A stack of six layers of electrons and holes

Fermions with the Coulomb interaction fill parallel planes, each with density 1/(πr_s²) and a neutralizing background in that plane, with no tunnelling. In Hartree units, we bound the ground-state energy per particle, ε, for d = 15, 50 and 80.

Layer | Height z | Charge | r_s | Flavours | Principal masses
1 | 0 | −1 | 30 | 1 | 0.5, 1
2 | d | 1 | 80 | 1 | 2, 4
3 | 3d | 1 | 30 | 1 | 5
4 | 4d | 1 | 30 | 1 | 2
5 | 5d | −1 | 50 | 2 | 1
6 | 6d | 1 | 30 | 2 | 1, 4

Bounds on ε are rounded outwards (lower ones down, upper ones up). Gaps and the trial's gain come from the printed numbers.

A layer with ν flavours has kinetic energy at least t = 1/(ν m r_s²), and its Fermi sea has the exchange energy −8/(3π√ν r_s), with m the masses' geometric mean and exchange reduced by the ellipse. From above, each layer is independently a sea, a polarized sea or a crystal (a polarized determinant of Gaussians on a triangular lattice). Let x be its share of the particles.

Layer | Share x | t | Exchange | Best state | Kinetic | Potential
1 | 1600/7201 | 0.00157 | −0.0281 | crystal | 0.00394 | −0.03377
2 | 225/7201 | 0.0000552 | −0.0105 | crystal | 0.000422 | −0.01347
3 | 1600/7201 | 0.000222 | −0.0283 | crystal | 0.00117 | −0.03555
4 | 1600/7201 | 0.000556 | −0.0283 | crystal | 0.00212 | −0.03502
5 | 576/7201 | 0.000200 | −0.0120 | crystal | 0.00131 | −0.02082
6 | 1600/7201 | 0.000278 | −0.0194 | crystal | 0.00228 | −0.03470
So Σxt = 0.00060 and ε ≤ −0.0307.

From below (Onsager, Lieb–Narnhofer), smear each charge of layer i, and its background, over a ball of radius Rᵢ, and let zᵢⱼ be the layers' distances. By Newton's theorem that can only lower repulsion, and leaves attraction alone if Rᵢ + Rⱼ ≤ zᵢⱼ. The smeared energy is positive, once the self-energies 3x/(5R) are added. A sheet's potential is −2πn|z|, so unsmearing the backgrounds costs xᵢ⟨|zᵢⱼ + h − h′| − zᵢⱼ⟩/r_s,j² for each ordered pair of layers, h and h′ being heights in their balls. Within a layer that's 18xR/(35r_s²). For hollow shells 3/5 and 18/35 become 1/2 and 2/3.

d = 15 | 1 | 2 | 3 | 4 | 5 | 6
R | 10.7 | 4.3 | 25.3 | 10.3 | 4.7 | 10.3
R/r_s | 0.36 | 0.054 | 0.84 | 0.34 | 0.094 | 0.34
self-energy | 0.01246 | 0.00436 | 0.00527 | 0.01294 | 0.01021 | 0.01294
own background | 0.00136 | 0.00001 | 0.00321 | 0.00131 | 0.00008 | 0.00131
Opposite charges about touch for 1–2 (10.7 + 4.3 ≤ 15), 3–5 (25.3 + 4.7 ≤ 30), 4–5 (10.3 + 4.7 ≤ 15) and 5–6 (4.7 + 10.3 ≤ 15). The overlap 3–4 (25.3 + 10.3 > 15) costs 0.00058. So ε ≥ 0.00060 − 0.05818 − 0.00728 − 0.00058, which certifies −0.0655.

d = 50 | 1 | 2 | 3 | 4 | 5 | 6
R | 28 | 22 | 32 | 28 | 22 | 28
R/r_s | 0.93 | 0.28 | 1.1 | 0.93 | 0.44 | 0.93
self-energy | 0.00476 | 0.00085 | 0.00417 | 0.00476 | 0.00218 | 0.00476
own background | 0.00356 | 0.00006 | 0.00406 | 0.00356 | 0.00036 | 0.00356
Opposite charges about touch for 1–2 (28 + 22 ≤ 50), 4–5 (28 + 22 ≤ 50) and 5–6 (22 + 28 ≤ 50). The overlap 3–4 costs less than 0.00001. So ε ≥ 0.00060 − 0.02148 − 0.01516 − 0.00001, which certifies −0.0361.

d = 80 | 1 | 2 | 3 | 4 | 5 | 6
R | 32 | 48 | 32 | 32 | 48 | 32
R/r_s | 1.1 | 0.60 | 1.1 | 1.1 | 0.96 | 1.1
self-energy | 0.00417 | 0.00039 | 0.00417 | 0.00417 | 0.00100 | 0.00417
own background | 0.00406 | 0.00012 | 0.00406 | 0.00406 | 0.00079 | 0.00406
Opposite charges about touch for 1–2 (32 + 48 ≤ 80), 4–5 (32 + 48 ≤ 80) and 5–6 (48 + 32 ≤ 80). No two layers' balls overlap. So ε ≥ 0.00060 − 0.01807 − 0.01715, which certifies −0.0347.

ε ≥ | d = 15 | d = 50 | d = 80
equal shells | −0.0712 (R = 7.5) | −0.0365 (R = 25) | −0.0364 (R = 27)
unequal shells | −0.0584 | −0.0365 | −0.0360
unequal balls | −0.0655 | −0.0361 | −0.0347
best gap/0.0313, the trial's gain over Σxt | 88% | 17% | 13%